Local-energy lower bounds in the S sector of charges −2, −1, +4 with masses 1, 2, 12

Particles 1, 2 and 3 have charges −2, −1, +4 and masses 1, 2, 12, and move in continuous space. With ħ = 1,
H = p₁²/2 + p₂²/4 + p₃²/24 − 8/r₁ − 4/r₂ + 2/r₁₂,
where r₁ and r₂ are measured from particle 3 and p₃ = −p₁ − p₂.
The S sector has L = 0 and even parity. Its continuum starts at E∞ = −29.53846153…, the 1s energy of the pair (1, 3), whose reduced mass is about 0.9231. Bound the bottom E₁ of its spectrum from below without knowing any higher level, with gaps relative to the binding energy B = E∞ − E₁.

Bounds and the final range are rounded outwards (lower ends down, upper ends up). Gaps come from the printed numbers.

Barta's inequality. Take φ = exp(−S), which needn't be normalizable. Writing ψ = φf gives ⟨H⟩ = ∫ |φ|² Σᵢ|∇ᵢf|²/(2mᵢ) + ⟨Hφ/φ⟩, so E₁ is at least the infimum of the local energy Hφ/φ = V + Σᵢ(ΔᵢS − |∇ᵢS|²)/(2mᵢ). The poles of the potential V cancel if S's slope in each distance is exactly that pair's reduced mass times its attraction, here (12/13) × 8, (12/7) × 4 and −(2/3) × 2. That gives S₀ = (96/13)r₁ + (48/7)r₂ − (4/3)r₁₂ and, with θᵢ the angle at particle i,
Hφ/φ = −12172/273 + (128/13) cos θ₁ + (32/7) cos θ₂ − (384/91) cos θ₃.
This is least on a straight line, since a stationary triangle would need all three cosines' coefficients to share a strict sign. With particle 1, 2 or 3 in the middle it is −14764/273, −11884/273 or −1012/39, so E₁ ≥ −14764/273. Dropping the repulsion and p₃² gives −48, which is better. From above, 126 Hylleraas terms give E₁ ≤ −35.162, which sets the scale B ≈ 5.624.

Cubic corrections. Take S = S₀ + P/(ℓ² + r₁² + r₂²) with ℓ = 0.5, where the cubic P leaves those slopes unchanged wherever two particles meet. Hφ/φ is concave in P, so the best P solves a convex problem. Its terms were dropped one at a time, always the one least missed on a sample of triangles. The table admits them in the reverse order, and gives the best bound so far:
term added | E₁ ≥ | gap/B
r₂(r₁² − r₁₂²) | −14764/273 | 3.4
r₁₂² | −48.8 | 2.4
r₁³ | −44.75 | 1.7
r₂³ | −43.99 | 1.6
r₁₂³ | −42.47 | 1.3
r₁(r₂² − r₁₂²) | −42.2 | 1.3
[r₁r₂(r₁ + r₂ − r₁₂) + r₁₂(r₁² + r₂²)/2] | −40.78 | 1.0
r₁² | −40.58 | 0.96
r₁₂(r₁² − r₂²) | −40.16 | 0.89
r₂² | −40.07 | 0.87
With all the terms, ℓ = 0.06 gives −41.7, ℓ = 0.2 gives −40.55 and ℓ = 1 gives −40.95.

Certificates. Clearing denominators turns Hφ/φ − E into a polynomial of degree 11, and its Bernstein coefficients are checked to be nonnegative on boxes of size and shape that cover all triangles, however large. With P's coefficients rounded, which can cost a little,
P = 0.3r₁₂² − 1.1r₂(r₁² − r₁₂²) proves E₁ ≥ −48.9;
P = 0.68r₁₂² − 1.1r₁³ − 0.57r₂³ − 0.54r₂(r₁² − r₁₂²) proves E₁ ≥ −44.06;
P = 0.521r₁² + 0.582r₁₂² − 2.6r₁³ − 3.46r₂³ − 1.15r₁₂³ − 1.88r₁(r₂² − r₁₂²) − 1.16r₂(r₁² − r₁₂²) − 1.34r₁₂(r₁² − r₂²) + 1.54[r₁r₂(r₁ + r₂ − r₁₂) + r₁₂(r₁² + r₂²)/2] proves E₁ ≥ −40.25. On a few triangles, the local energy of S₀ compares as follows with that for the last P, whose three parts use the unrounded slopes:
r₁, r₂, r₁₂ | Hφ/φ for S₀ | S's three slopes | V | terms linear in S | quadratic term | Hφ/φ
0.2, 0.4, 0.2 | −54.1 | 7.24, 4.35, 0.0498 | −40.0 | 47.3 | −36.3 | −29.0
0.2, 1, 1.2 | −25.9 | 7.69, 4.03, 0.135 | −42.3 | 43.1 | −35.5 | −34.7
0.4, 0.2, 0.2 | −43.5 | 5.77, 6.30, −0.537 | −30.0 | 26.6 | −31.5 | −34.9
0.4, 0.6, 0.8 | −32.8 | 6.37, 4.61, 0.405 | −24.2 | 17.6 | −30.3 | −36.9
0.6, 0.8, 1 | −35.0 | 5.94, 4.56, 0.452 | −16.3333 | 10.9087 | −27.7444 | −33.1690
0.8, 1, 0.2 | −54.1 | 7.02, 3.93, −0.448 | −4.0 | 10.6 | −35.9 | −29.3
1, 0.4, 0.8 | −39.6 | 4.23, 7.01, −0.181 | −15.50 | 13.04 | −25.16 | −27.62
1.2, 1.6, 2 | −35.0 | 5.84, 4.76, 0.220 | −8.17 | 5.03 | −26.30 | −29.44

What holds the cubic bound down at ℓ = 0.5. The dual optimum (uncertified) is a distribution over the triangles where Hφ/φ is least. Each row merges nearby triangles and shows the heaviest:
weight | r₁, r₂, r₁₂
54% | 0.225, 0.347, 0.478
19% | 0.117, 0.117, ≈ 0 (flat)
9% | 0.251, 0.030, 0.221 (flat)
6% | infinitely large, as 1.00 : 1.00 : ≈ 0 (flat)
6% | infinitely large, as ≈ 0 : 1.00 : 1.00 (flat)
4% | ≈ 0, 0.264, 0.264 (flat)
2% | all others

Higher degrees. Take S = S₀ + P/(ℓ² + r₁² + r₂²)ⁿ, with P of degree 2n + 1 and ℓ from a coarse scan:
n | coefficients | ℓ | E₁ ≥ | gap/B | seconds
1 | 10 | 0.5 | −40.07 | 0.87 | 1
2 | 40 | 0.3 | −35.95 | 0.14 | 8
3 | 98 | 0.2 | −35.325 | 0.029 | 40
So −35.325 ≤ E₁ ≤ −35.162. The binding energy lies between 5.623 and 5.787.